Two bosons and an impurity in a one-dimensional trap

Two identical bosons A of mass 3 and an atom B of mass 2 move on a continuous line, each in a harmonic trap with ħ = ω = 1. Pairs repel by gδ(x − x′), with g(AA) = 10 and g(AB) = 3. E is the lowest level of even parity of the internal motion, without the centre of mass's ½.

Bounds are rounded outwards (lower ones down, upper ones up). Gaps come from the printed numbers.

In mass-scaled coordinates this is a plane oscillator, where a pair of reduced mass μ makes a δ line of strength γ = g√μ: 10√(3/2) = 12.247 for AA and 3√(6/5) = 3.2863 for AB. Each ordering fills a wedge of angle φ, with cos²φ = (3/2) × (6/5)/3² = 1/5 (63.435°) for AAB and cos²φ = (6/5) × (6/5)/2² = 9/25 (53.130°) for ABA. Free levels are 1, 3, 3, 5, 5, 5, 7, 7, …, and hard cores on all three pairs give 1 + 180°/63.435° in AAB, so 1 ≤ E ≤ 3.838.

In the free state with (0, 0) quanta along and across AA, √π V = 12.247 + 2 × 3.2863 ≈ 18.820, so first order estimates 1 + 18.820/√π = 11.618, beyond even the hard-core value.

Weinstein weakens each line by letting it act on only n Hermite modes. With G their free resolvent, each negative eigenvalue of 1/γ + G(ε) is a level lifted above ε. Take ε = 2.39 and the mode exp(−x²/2), which leaves 1.89 for the motion across. On one line G = Γ(−0.695)/2Γ(−0.195) = 0.3560. Between lines √π G = Σⱼ C(2j, j) 4⁻ʲ cos²ʲφ/(2j + 1 − ε):
AA and AB: −1/1.39 + (1/10)/0.61 + (3/200)/2.61 + (1/400)/4.61 + (7/16000)/6.61 + …, so the whole series gives G = −0.3098
AB and the other AB: −1/1.39 + (9/50)/0.61 + (243/5000)/2.61 + 0.0146/4.61 + 0.00459/6.61 + …, so G = −0.2266.
On AA and the normalized sum of the AB modes (whose coupling to AA gains √2), 1/γ + G = [[0.0816 + 0.3560, −0.4381], [−0.4381, 0.3043 + 0.3560 − 0.2266]], with eigenvalues −0.0025 and 0.874. Of one free level under 2.39, none can stay, so E ≥ 2.39. At 2.44, [[0.496, −0.406], [−0.406, 0.521]] lifts zero of one, too few.

Rayleigh–Ritz with polynomials in each wedge's polar coordinates gives upper bounds. Gaps are relative to the shift from 1, about 2.27.
n | trial functions | lower | upper | gap | time
1 | 6 | 2.39 | 3.69 | 57% | 70 ms
2 | 15 | 3.222 | 3.276 | 2.4% | 60 ms
4 | 45 | 3.2626 | 3.2669 | 0.19% | 80 ms
8 | 91 | 3.26597 | 3.26682 | 0.037% | 0.10 s
16 | 191 | 3.26660 | 3.26682 | 0.0097% | 0.25 s
32 | 305 | 3.266753 | 3.266816 | 0.0028% | 0.49 s
So 3.266753 ≤ E ≤ 3.266816. Eight modes give 2.169 without AA (whose trial ⟨V⟩ is 0.092) and 1.910 without AB (whose trial ⟨V⟩ is 0.469).

The same methods enclose the other low levels of this symmetry.
level | free | bounds (lower at n = 8) | all cores hard
second | 3 | [4.026172, 4.026188] | 1 + 180°/53.130° ≈ 4.388 in ABA
third | 3 | [5.1543, 5.1578] | 3 + 180°/63.435° ≈ 5.838 in AAB
fourth | 5 | [5.990499, 5.990532] | 3 + 180°/53.130° ≈ 6.388 in ABA
fifth | 5 | [6.255897, 6.255912] | 1 + 360°/63.435° ≈ 6.675 in AAB
sixth | 5 | [7.0606, 7.0697] | 5 + 180°/63.435° ≈ 7.838 in AAB

Scaling all couplings:
g(AA), g(AB) | lower at n = 16 | upper
1, 0.3 | 1.75418 | 1.75431
5, 1.5 | 2.81513 | 2.81553
20, 6 | 3.568301 | 3.568370
100, 30 | 3.7933137 | 3.7933190